One proton and three neutrons in the 0d5/2 shell with a quadrupole force: bounds on the lowest I = 1, T = 1 level

One proton and three neutrons occupy one j = 5/2 orbit, a finite basis of 12 states. In MeV,
H = −n₀ − 0.66 n₁ − 0.1 n₂ + 0.41 n₃ + 0.5 n₄ − 0.36 n₅,
where n_J counts the pairs of angular momentum J = 0, …, 5 (isospin 1 for even J, 0 for odd). The pair energies are those of a pure quadrupole–quadrupole attraction, rounded. Bound E, the lowest of the two levels with total spin I = 1 and isospin T = 1.

Bounds are rounded outwards (lower ones down, upper ones up). Gaps and percentages come from the printed numbers.

⟨H⟩ depends only on the mean n_J ≥ 0, so minimizing it under any conditions that every state obeys bounds E from below. There are 4·3/2 = 6 pairs, so E ≥ 6·(−1) = −6. Written as a sum over pairs, T² fixes Y = n₀ + n₂ + n₄ at T(T + 1)/2 + 3·4·2/8 = 4. Likewise I² fixes X = 2 n₁ + 6 n₂ + 12 n₃ + 20 n₄ + 30 n₅ at I(I + 1) + 4·2·j(j + 1) = 2 + 70 = 72. These sum rules give −3.82, at n₀ = 17/5, n₄ = 3/5 and n₅ = 2.

The square of the rank-k multipole operator (k = 2, …, 5) can't be negative. Recoupled into pairs, it is G_k = 4 + 2 Σ R_k(J) n_J ≥ 0, with R_k(J) = −6(−1)^J{5/2 5/2 J; 5/2 5/2 k} (a 6j symbol). The isovector one (k ≥ 1) is G′_k = 12 + 2 (Σ_(J even) − 3 Σ_(J odd)) R_k(J) n_J ≥ 0. The SO(5) quasi-spin Casimir gives n₀ = [(4 − v)(14 − v)/4 + t(t + 1) − 2]/6 at seniority v and reduced isospin t. State counting allows (v, t) = (2, 0) and (4, 1), with n₀ = 2/3 and 0, so n₀ ≤ 2/3.

Of these 10 inequalities the minimum violates four. Each step imposes the violated one that raises the bound most.
1. Imposing n₀ ≤ 2/3 gives E ≥ −1.81, at n₀ = 2/3, n₁ = 2/7, n₂ = 10/3 and n₅ = 12/7. In its place, G₅ (which was −2.8) would give −2.60, G₃ (which was −2.9) would give −3.31 and G′₁ (which was −3.2) would give −3.37.
Now all 10 hold. The linear program's multipliers give a certificate, in which no term after the first is negative in this sector. Using Σ n_J = 6,
H = −316/175 + (337/350) n₃ + (9/20) n₄ + (117/140) (2/3 − n₀) + (181/350) (Y − 4) + (3/280) (X − 72) ≥ −316/175.
Leaving out one group at a time, the linear program falls to −2.46 without seniority, and can spare the G′_k, the even-rank G_k or the odd-rank G_k.

Trial states in this sector bound E from above. The best I = 1, T = 1 vector in 15 determinants (20 ms), with n_J ≈ 0.38, 0.94, 2.21, 0.19, 1.42, 0.88, gives E ≤ −0.74. (A state of greatest G₂ does as well, to two decimals.) The best vector's excess of 1.07 MeV over −1.81 comes from the certificate's terms (multiplier times value in the unrounded state), led by (9/20)·1.42 for n₄ (60%), (117/140)·0.291 for (2/3 − n₀) (23%) and (337/350)·0.186 for n₃ (17%).

For O of the form a†a†a† (T1) or a†a†a (T2), the three-body terms of O†O + OO† ≥ 0 cancel, which leaves 25 matrix conditions on the n_J, of size ≤ 6. Step 1 violates four, above all T2 at rank 13/2 and isospin 1/2. That one implies −87 n₀ + 145 n₁ − 53 n₂ + 88 n₃ + 77 n₄ + 57 n₅ ≥ 0, where step 1 has −96, and this cut alone gives −1.56. With all 25, a minimum (uncertified) has n_J ≈ 0.67, 0.58, 2.75, 0.00, 0.58, 1.42.
conditions | E ≥ | gap | time
sum rules | −3.82 | 246% | <1 ms
linear program | −1.81 | 86% | 1 ms
+ T1 | −1.81 | 86% | 20 ms
+ T2 | −1.55 | 65% | 40 ms
Gaps to the upper bound are shares of the 1.25 MeV of binding below 0.51, the mean energy of all T = 1 states. So −1.55 ≤ E ≤ −0.74 MeV, with the lower bound from the T2 row, whose own certificate isn't printed.

Nearby spins have these numbers of levels, two lower bounds and upper bound.
I | levels | linear program | + T1, T2 | E ≤
1 | 2 | −1.81 | −1.55 | −0.74
2 | 2 | −1.92 | −1.69 | −0.82
3 | 3 | −1.49 | −1.28 | −0.30
4 | 2 | −1.43 | −1.23 | −0.82
5 | 2 | −0.87 | −0.70 | −0.26
6 | 1 | 0.08 | 0.23 | 1.11
7 | 1 | 0.68 | 0.76 | 1.11
The lowest T = 1 level lies at or below −0.82. Run on all 7 possible spins, the linear program leaves I ≤ 5 for it, the least bound among the rest being 0.08 at I = 6. Adding T1 and T2 leaves I ≤ 4, the least bound among the rest being −0.70 at I = 5.